A moment hierarchy for spins 3/2 on a decagonal bipyramid

All 12 sites have spin s = 3/2. H = Σ J Sᵢ·Sⱼ over 30 bonds:
J = 2 on 1–11, 1–12, 2–11, 2–12, 3–11, 3–12, 4–11, 4–12, 5–11, 5–12, 6–11, 6–12, 7–11, 7–12, 8–11, 8–12, 9–11, 9–12, 10–11, 10–12
J = 1 on 1–2, 1–10, 2–3, 3–4, 4–5, 5–6, 6–7, 7–8, 8–9, 9–10
It has 1.7×10⁷ states and 40 site symmetries. Enclose its ground-state energy E₀.

Bounds are rounded outwards (lower ones down, upper ones up). Gaps and percentages come from the printed bounds.

Luttinger–Tisza. As a matrix, J + diag(μ) ⪰ 0 for μ = 2 on {1…10} and 20 on {11,12}. Then H + ½Σ μSᵢ² is a sum of squares, and E₀ ≥ −½Σ μ s(s+1) = −½(10×2×3.75 + 2×20×3.75) ≥ −112.500. With s² instead, unentangled states have ⟨H⟩ ≥ −67.500.

Or split H into solvable pieces and their symmetry images, and add up the minima. S(A) sums the spins on the sites A:
  S(11,12)·S(1…10) ≥ −3×(15 + 1) = −48
  0.25 S(1,2,11)² ≥ 0.25×(1/2)×(3/2) = 0.1875 [20 images]
Pairs in several pieces get their full J: 2×0.5 = 1 on 1–2; 1 + 2×0.5 = 2 on 1–11 (and pairs equivalent by symmetry). Subtract the squares' s(s+1) terms, 15×3.75 = 56.25. So E₀ ≥ −48 + 20×0.1875 − 56.25 = −100.5. Luttinger–Tisza's optimum would make S(11,12)·S(1…10) ≈ −75, below its minimum.

From above, couple spins of sizes a and b to c (a ⊗ b → c), step by step. In a coupled state Sᵢ acts as gᵢS(A) (projection theorem), with g = 1 at first. Joining A to B adds the energy K times the product S(A)·S(B), where K = Σ J gᵢgⱼ over the bonds between them:
  Align S(1…10) to 15: g = 1/10, inner bonds 10×1×2.25 = 22.5.
  Align S(11,12) to 3: g = 1/2.
  S(1…10) with S(11,12), 15 ⊗ 3 → 12: product (156 − 240 − 12)/2 = −48, K = 20×2×(1/10)×(1/2) = 2, energy −96.
So E₀ ≤ 22.5 − 96 = −73.5, with S = 12.

Matrix-product states of spin 12 keeping 10 and 7 multiplets (0.4 s) certify E₀ ≤ −73.4999 and −73.4999. From below, minimize ⟨H⟩ over moments that obey ⟨O†O⟩ ≥ 0 for O in a growing span of operators, and two commutator conditions that any ground state meets. Quadratics are Sᵢ·Sⱼ, Sᵢ×Sⱼ and the symmetric traceless tensors SᵢᵃSⱼᵇ (also with i = j). Gaps are relative to the best trial energy, −73.500:
  the identity and the 12 spins, which is Luttinger–Tisza with the best μ (7 moments, <0.1 s): E₀ ≥ −112.500, gap 53%
  + quadratics on the 30 bonds (64 moments, 0.2 s): E₀ ≥ −76.967, gap 4.7%
  + quadratics on all 66 pairs (122 moments, 0.3 s): E₀ ≥ −73.909, gap 0.56%
  + ⟨[H, Sᵢ·Sⱼ×Sₖ]⟩ = 0 (122 moments, 0.1 s): E₀ ≥ −73.905, gap 0.55%
  + ⟨[O†, [H, O]]⟩ ≥ 0 (122 moments, 0.5 s): E₀ ≥ −73.869, gap 0.50%
  + Sᵢ(Sⱼ·Sₖ) and Sᵢ·Sⱼ×Sₖ on connected sites (890 moments, 4 s): E₀ ≥ −73.5069, gap 0.0094%
So −6.12558 ≤ E₀/12 ≤ −6.12500. Entanglement gains at least −67.5 + 73.5 = 6, and the enclosure's width, 0.0069, is 0.12% of that.

The quadratics gain 38.591 in reaching −73.909. That bound falls to −78.009 (11% of the gain lost) without Sᵢ·Sⱼ, falls to −96.006 (57% of the gain lost) without Sᵢ×Sⱼ and falls to −73.919 (under 1% of the gain lost) without the tensors.

Uncertified mean ⟨Sᵢ·Sⱼ⟩ in the last relaxation (trial state in brackets):
  distance 1: 1.83 (2.25) on 10 pairs like 1–2, −2.30 (−2.40) on 20 pairs like 1–11
  distance 2: 2.25 (2.25) on 10 pairs like 1–3, 1.84 (2.25) on 10 pairs like 1–4, 2.24 (2.25) on 10 pairs like 1–5, 1.84 (2.25) on 5 pairs like 1–6, 2.25 (2.25) on 11–12
The pieces' gap of 37% arises as the trial state's unrounded correlations give 0.25 S(1,2,11)² ≈ 1.5 against 0.1875. Any other piece is within 0.01 of its minimum.

With ⟨H⟩ at most the trial energy, quadratics and commutators certify that in any ground state ⟨Sᵢ·Sⱼ⟩, averaged over the 10 pairs like 1–2, is in [0.68, 2.25], out of [−3.75, 2.25]. Likewise 97.7 ≤ S(S+1) ≤ 156.1, so the total spin is between 10 and 12.